Free energy of a mixed-spin Heisenberg cluster of seven sites

Quantum spins a, b, c, d, e, f of size 1 and g of size 1/2 have H = ΣJ S·S′ = 2 (a·b + b·c + c·d) + a·g + c·g + d·g + e·g + f·g. With ħ and Boltzmann's constant 1, bound F = −T ln Z at T = 2.

Bounds are rounded outwards (lower ones down, upper ones up), and the gaps between them come from the printed numbers.

There are 3⁶ × 2 = 1458 states. With X = S(S + 1) = 2 and 3/4, the means mₙ of Hⁿ over them are m₁ = 0, m₂ = ΣJ²XX′/3 = (3×4×2² + 5×(3/4)×2)/3 = 37/2 and, with one triangle, cdg, m₃ = (2/3)ΣΠ(JX) − ΣJ³XX′/6 = (2/3)(6) − (207/2)/6 = −53/4. Exact integer traces give the next ones as 60383/72, −243665/144, 15240455/288, −333902051/1728.

Adding angular momenta, 2 b·(a + c) ≥ −6, g·(a + c + d + e + f) ≥ −3 and 2 c·d ≥ −4, so H ≥ −13. Parallel spins give the ceiling 17/2.

Z/1458 is the mean over the spectrum of φ(x) = exp(−(1/2)x), whose derivatives alternate in sign. A Gauss, Radau or Lobatto rule replaces the spectrum by a few weighted nodes with the same first K moments. It fixes none, one or both of those two ends as nodes, and the others are the roots of an orthogonal polynomial. By Hermite's remainder it overestimates Z if it has a node at −13, and otherwise underestimates it.
K = 2: Radau gives (37/375) φ(−13) + (338/375) φ(37/26) ≈ 65.63 + 0.44, so F ≥ −22.952.
   Radau gives (289/363) φ(−37/17) + (74/363) φ(17/2) ≈ 2.364 + 0.003, so F ≤ −16.292.
K = 3: Lobatto gives 0.045727 φ(−13) + 0.8117 φ(−35/46) + 0.1426 φ(17/2) ≈ 30.41 + 1.19 + 0.002, so F ≥ −21.477.
   Gauss, from the roots of 74x² + 53x − 1369, gives 0.4585 φ(−4.674) + 0.5415 φ(3.958) ≈ 4.746 + 0.075, so F ≤ −17.715.
K = 4: Radau, from the roots of 23508x² − 40132x − 353827, gives 0.01958 φ(−13) + 0.5635 φ(−3.119) + 0.4169 φ(4.826) ≈ 13.02 + 2.68 + 0.04, so F ≥ −20.083.
   Radau, from the roots of 19926x² + 88769x − 206489, gives 0.2865 φ(−6.142) + 0.6319 φ(1.687) + 0.08157 φ(17/2) ≈ 6.178 + 0.272 + 0.001, so F ≤ −18.298.
K = 5: Lobatto, from the roots of x² + 2.131x − 12.13, gives 0.0100676 φ(−13) + 0.3849 φ(−4.708) + 0.54029 φ(2.577) + 0.064791 φ(17/2) ≈ 6.696 + 4.052 + 0.149 + 0.001, so F ≥ −19.347.
   Gauss, from the roots of x³ + 1.738168x² − 44.08768x − 18.90610, gives 0.17081 φ(−7.3712) + 0.5807 φ(−0.4235) + 0.2485 φ(6.057) ≈ 6.810 + 0.718 + 0.012, so F ≤ −18.610.
K = 6: Radau, from the roots of x³ − 1.11060x² − 39.2244x + 23.9717, gives 0.0053082 φ(−13) + 0.25174 φ(−6.0403) + 0.55113 φ(0.6064) + 0.19182 φ(6.544) ≈ 3.531 + 5.159 + 0.407 + 0.007, so F ≥ −18.988.
   Radau, from the roots of x³ + 6.44471x² − 23.1203x − 67.6791, gives 0.10709 φ(−8.2526) + 0.4696 φ(−2.099) + 0.3763 φ(3.907) + 0.04696 φ(17/2) ≈ 6.634 + 1.341 + 0.053 + 0.001, so F ≤ −18.735.

Twenty traces took 1 s. Gaps are relative to −T ln 1458 − F, which is 4.23 at the last row's midpoint, and some odd K are skipped.
K | F ≥ | F ≤ | gap
6 | −18.988 | −18.735 | 6.0%
7 | −18.861 | −18.784 | 1.8%
8 | −18.819 | −18.798 | 0.50%
9 | −18.8078 | −18.8030 | 0.11%
10 | −18.8051 | −18.8040 | 0.026%
12 | −18.804342 | −18.804304 | 0.00090%
14 | −18.80431467 | −18.80431369 | 2.3×10⁻⁵%
For the lower bound at K = 6, the bond-by-bond floor −17 gives −19.304, and the floor −10.96 from a certified diagonalization gives −18.884.

The susceptibility has χT = tr M²e^(−H/T)/Z, with M = ΣSᶻ. The same rules bound that trace, on the spectrum weighted by M², and it is divided by the opposite bound on Z. The mean of M² over all states is ΣX/3 = 17/4, that of M²H is (2/9)ΣJXX′ = 7, and higher powers of H give 19427/216, 128885/432, 10812283/2592, 80235883/5184. With K = 12:
T | F ≥ | F ≤ | χT ≥ | χT ≤
8 | −59.453 | −59.452 | 3.471 | 3.472
4 | −31.458 | −31.457 | 2.894 | 2.895
2 | −18.805 | −18.804 | 2.213 | 2.214
1 | −13.83 | −13.81 | 1.69 | 1.76
1/2 | −12.41 | −11.96 | 0.61 | 5.11